Quantum free energy of a well with threefold symmetry at T = 1/3

With ħ and Boltzmann's constant 1, H = (p_x² + p_y²)/2 + V on the whole plane, and V = (1/4)(x² − y² + x)² + (1/4)(2xy − y)² + (1/2)(x² + y²)². Bound F = −T ln Z, where Z = tr e^(−H/T).

Bounds are rounded outwards (lower ones down, upper ones up), and the gaps between them come from the printed numbers, unless stated otherwise.

Expanded, V = (3/4)x⁴ + (3/2)x²y² + (3/4)y⁴ + (1/2)x³ − (3/2)xy² + (1/4)x² + (1/4)y².

Take a Gaussian state centred at 0 with covariances [3/11, 0; 0, 3/11] in position and [12/13, 0; 0, 12/13] in momentum. By Wick, ⟨x⁴⟩ = 27/121, ⟨x²y²⟩ = 9/121, ⟨y⁴⟩ = 27/121, ⟨x³⟩ = 0, ⟨xy²⟩ = 0, ⟨x²⟩ = 3/11 and ⟨y²⟩ = 3/11, so ⟨H⟩ = 12/13 + 81/484 + 27/242 + 81/484 + 3/44 + 3/44 = 4737/3146. The covariances' product has eigenvalues (n + ½)² = 36/143, 36/143, and those Bose occupations give the entropy S = Σ[(n + 1)ln(n + 1) − n ln n] ≈ 0.0257. Any state has ⟨H⟩ − TS ≥ F (Gibbs–Bogoliubov), so F ≤ 1.4972.

Oscillator states |n,m⟩ of frequencies 11/6 and 11/6 have ⟨H⟩ = (81/242)n² + (54/121)nm + (81/242)m² + (2339/1452)n + (2339/1452)m + 2177/1452, whose lowest values are 1.499, 3.445, 3.445, 5.837, 6.060, 6.060. By Peierls's inequality their Boltzmann factors sum to at most Z, so all those with n, m ≤ 17 together give F ≤ 1.4974.

From below, V = (4/5)x² + (4/5)y² − 8/25 + P with P = (1/4)(x² − y² + x)² + (1/4)(2xy − y)² + (1/2)(x² + y² − 4/5)² ≥ 0. Dropping P lowers every level, and leaves a harmonic well with floor −8/25 and ω² = 8/5, 8/5. The floor plus Σ T ln(2 sinh(ω/2T)), about −0.32000 + 0.62487 + 0.62487, gives F ≥ 0.9297.

Golden–Thompson, tr e^(A+B) ≤ tr e^A e^B, puts F above its classical value: Z ≤ (T/2π) ∫e^(−V/T). The first factor is 0.05305, and interval arithmetic puts the integral at most 1.534, so F ≥ 0.8362.

Jensen's inequality for paths about their centroid (Feynman–Hibbs) smears V with variance 1/(12T) = 1/4 into (3/4)x⁴ + (3/2)x²y² + (3/4)y⁴ + (1/2)x³ − (3/2)xy² + (7/4)x² + (7/4)y² + 1/2. The same formula then bounds Z from below, with an integral of at least 0.1192, so F ≤ 1.6879.

Another split, picked for its gap in a larger basis, is V = 3x² + 3y² − 9/2 + P with P = (1/4)(x² − y² + x)² + (1/4)(2xy − y)² + (1/2)(x² + y² − 3)². Now keep P, and let Π project on the harmonic well's states of few quanta. The levels of ΠHΠ bound F from above. Replacing P by the smaller PΠ(ΠPΠ)⁻¹ΠP (Bazley–Fox) bounds it from below, and changes only finitely many harmonic levels, so the rest sum exactly. Gaps are relative to the estimated mean energy above V's minimum, Δ ≈ 1.48.
quanta | states | F ≥ | F ≤ | gap/Δ | time
1 | 3 | 1.308 | 1.575 | 18% | <0.01 s
2 | 6 | 1.447 | 1.484 | 2.5% | <0.01 s
4 | 15 | 1.4615 | 1.4629 | 0.095% | <0.01 s
6 | 28 | 1.46174 | 1.46214 | 0.027% | 0.01 s
8 | 45 | 1.461845 | 1.461860 | 0.0010% | 0.02 s
12 | 91 | 1.4618497 | 1.4618505 | 5.4×10⁻⁵% | 0.04 s
With 28 states the first levels lie in [1.4648, 1.4653], [3.254, 3.256], [3.254, 3.256], [5.394, 5.403], [5.394, 5.403], [5.51, 5.54]. With the first split, 45 states would leave an unrounded gap of 0.16% of Δ.

These are the bounds on F over a range of temperatures, with each simple method's parameters chosen anew.
T | harmonic: F ≥ | classical: F ≥ | 91 states | Gaussian: F ≤ | Peierls: F ≤ | Hibbs: F ≤
2/3 | 0.743 | 0.941 | [1.374, 1.375] | 1.426 | 1.422 | 1.424
1/3 | 0.929 | 0.836 | [1.461, 1.462] | 1.498 | 1.498 | 1.688
1/6 | 0.943 | 0.604 | [1.464, 1.465] | 1.500 | 1.499 | 2.663
1/12 | 0.944 | 0.398 | [1.464, 1.465] | 1.500 | 1.498 | 7.125